Testing second-order perturbation theory for a Coulomb-plus-quadratic potential in five dimensions

(a) A particle in five dimensions has H = −∇² + V with V = r²/2 − 8/r (ħ²/2m = 1). E₀ is its lowest energy. Let C be the energy through second order in P = r²/2. First order is too high and the second-order term is negative, which suggests E₀ ≥ C. Prove or refute this.
(b) As in (a), with V = r² − 8/r and P = r².

Bounds are rounded outwards (lower ones down, upper ones up), and in the proof C is rounded towards E₀. Gaps and percentages come from the rounded numbers as printed.

(a) The ground state has no node, so work among radial states. Here ∇²ψ = ψ″ + 4ψ′/r, with weight r⁴.

Without P the state is φ = e^(−2r), at energy −4. Averaging over the normalized φ², ⟨rⁿ⁺¹⟩/⟨rⁿ⟩ = (n + 5)/4, so ⟨r²⟩ = 15/8, ⟨r³⟩ = 105/32, ⟨r⁴⟩ = 105/16 and ⟨r⁵⟩ = 945/64. Then the first order is ⟨r²/2⟩ = 15/16. The correction gφ solves −∇²g + 4g′ = 15/16 − r²/2, and matching powers gives g = −r³/24 − 3r²/32. The second order is
  ⟨g(P − 15/16)⟩ = ⟨−r⁵/48 − 3r⁴/64 + 5r³/128 + 45r²/512⟩ = −315/1024 − 315/1024 + 525/4096 + 675/4096 = −165/512
so C = −4 + 15/16 − 165/512 = −1733/512 < −3.3847.

For real W(r), integrating ‖ψ′ + Wψ‖² by parts gives H = A†A + U, with A = d/dr + W and U = V + div W − W², where div W = W′ + 4W/r (it is enough to treat ψ that vanish near r = 0). As A†A ≥ 0, E₀ ≥ inf U, and a number lies under U if the difference can be written with no negative term. With W = br + a, U = (1/2 − b²)r² − 2abr + 5b − a² + (4a − 8)/r, and inf U is largest near a = 2.00 and b = 0.243. For W = r/4 + 2,
  div W = 5/4 + 8/r and W² = r²/16 + r + 4
  U = 7r²/16 − r − 11/4
  U + 93/28 = 7r²/16 − r + 4/7 = (7/16)(r − 8/7)² ≥ 0
so E₀ ≥ −93/28 > −3.3215. That exceeds C, so the claim is true here.

Upper bound. The mean energy of any trial state is at least E₀. The state ψ = e^(−ar) has ⟨rⁿ⁺¹⟩/⟨rⁿ⟩ = (n + 5)/(2a), and kinetic energy a². So ⟨H⟩ = a² + 15/(4a²) − 4a, which has a minimum near a = 2.31, and a = 7/3 gives E₀ ≤ 49/9 + 135/196 − 28/3 = −5645/1764 < −3.2001.

A more flexible state does better. Take ψ = (1 + 6r/5)φ with φ = e^(−14r/5), so that ψ′/φ = −84r/25 − 8/5. Averaging over the normalized φ², ⟨rⁿ⁺¹⟩/⟨rⁿ⟩ = 5(n + 5)/28, so ⟨1/r⟩ = 7/5, ⟨r⟩ = 25/28, ⟨r²⟩ = 375/392, ⟨r³⟩ = 1875/1568 and ⟨r⁴⟩ = 9375/5488. Then
  norm = ⟨36r²/25 + 12r/5 + 1⟩ = 135/98 + 15/7 + 1 = 443/98
  kinetic = ⟨7056r²/625 + 1344r/125 + 64/25⟩ = 54/5 + 48/5 + 64/25 = 574/25
  potential = ⟨18r⁴/25 + 6r³/5 + r²/2 − 288r/25 − 96/5 − 8/r⟩ = 3375/2744 + 1125/784 + 375/784 − 72/7 − 96/5 − 56/5 = −515083/13720
and E₀ ≤ (574/25 − 515083/13720)/(443/98) < −3.2259.

So −3.3215 ≤ E₀ ≤ −3.2259, a gap of 1.8% of the kinetic energy (5.23). Numerically (uncertified) E₀ ≈ −3.23261. On the same scale the lower bound misses it by 1.7%, and the upper bounds −3.2001 and −3.2259 by 0.62% and 0.13%. C ≈ −3.38477 lies below the numerical E₀ by 2.9% of that scale.

(b) Without P the state is φ = e^(−2r), at energy −4. Averaging over the normalized φ², ⟨rⁿ⁺¹⟩/⟨rⁿ⟩ = (n + 5)/4, so ⟨r²⟩ = 15/8, ⟨r³⟩ = 105/32, ⟨r⁴⟩ = 105/16 and ⟨r⁵⟩ = 945/64. Then the first order is ⟨r²⟩ = 15/8. The correction gφ solves −∇²g + 4g′ = 15/8 − r², and matching powers gives g = −r³/12 − 3r²/16. The second order is
  ⟨g(P − 15/8)⟩ = ⟨−r⁵/12 − 3r⁴/16 + 5r³/32 + 45r²/128⟩ = −315/256 − 315/256 + 525/1024 + 675/1024 = −165/128
so C = −4 + 15/8 − 165/128 = −437/128 < −3.41.

With W = a, U = r² − a² + (4a − 8)/r, and inf U is largest near a = 2.32. For W = 5/2,
  div W = 10/r and W² = 25/4
  U = r² − 25/4 + 2/r
  r(U + 13/4) = r³ − 3r + 2 = (r − 1)²(r + 2) ≥ 0
so E₀ ≥ −13/4 = −3.25. That exceeds C, so the claim is true here.

Upper bound. The state ψ = e^(−ar) has ⟨rⁿ⁺¹⟩/⟨rⁿ⟩ = (n + 5)/(2a), and kinetic energy a². So ⟨H⟩ = a² + 15/(2a²) − 4a, which has a minimum near a = 2.49, and a = 5/2 gives E₀ ≤ 25/4 + 6/5 − 10 = −51/20 = −2.55.

A more flexible state does better. Take ψ = (1 + 15r/8)φ with φ = e^(−25r/8), so that ψ′/φ = −375r/64 − 5/4. Averaging over the normalized φ², ⟨rⁿ⁺¹⟩/⟨rⁿ⟩ = 4(n + 5)/25, so ⟨1/r⟩ = 25/16, ⟨r⟩ = 4/5, ⟨r²⟩ = 96/125, ⟨r³⟩ = 2688/3125 and ⟨r⁴⟩ = 86016/78125. Then
  norm = ⟨225r²/64 + 15r/4 + 1⟩ = 27/10 + 3 + 1 = 67/10
  kinetic = ⟨140625r²/4096 + 1875r/128 + 25/16⟩ = 3375/128 + 375/32 + 25/16 = 5075/128
  potential = ⟨225r⁴/64 + 15r³/4 + r² − 225r/8 − 30 − 8/r⟩ = 12096/3125 + 2016/625 + 96/125 − 45/2 − 30 − 25/2 = −178549/3125
and E₀ ≤ (5075/128 − 178549/3125)/(67/10) < −2.61.

So −3.25 ≤ E₀ ≤ −2.61, a gap of 11% of the kinetic energy (6.01). Numerically (uncertified) E₀ ≈ −2.623. On the same scale the lower bound misses it by 10%, and the upper bounds −2.55 and −2.61 by 1.2% and 0.22%. C ≈ −3.414 lies below the numerical E₀ by 13% of that scale.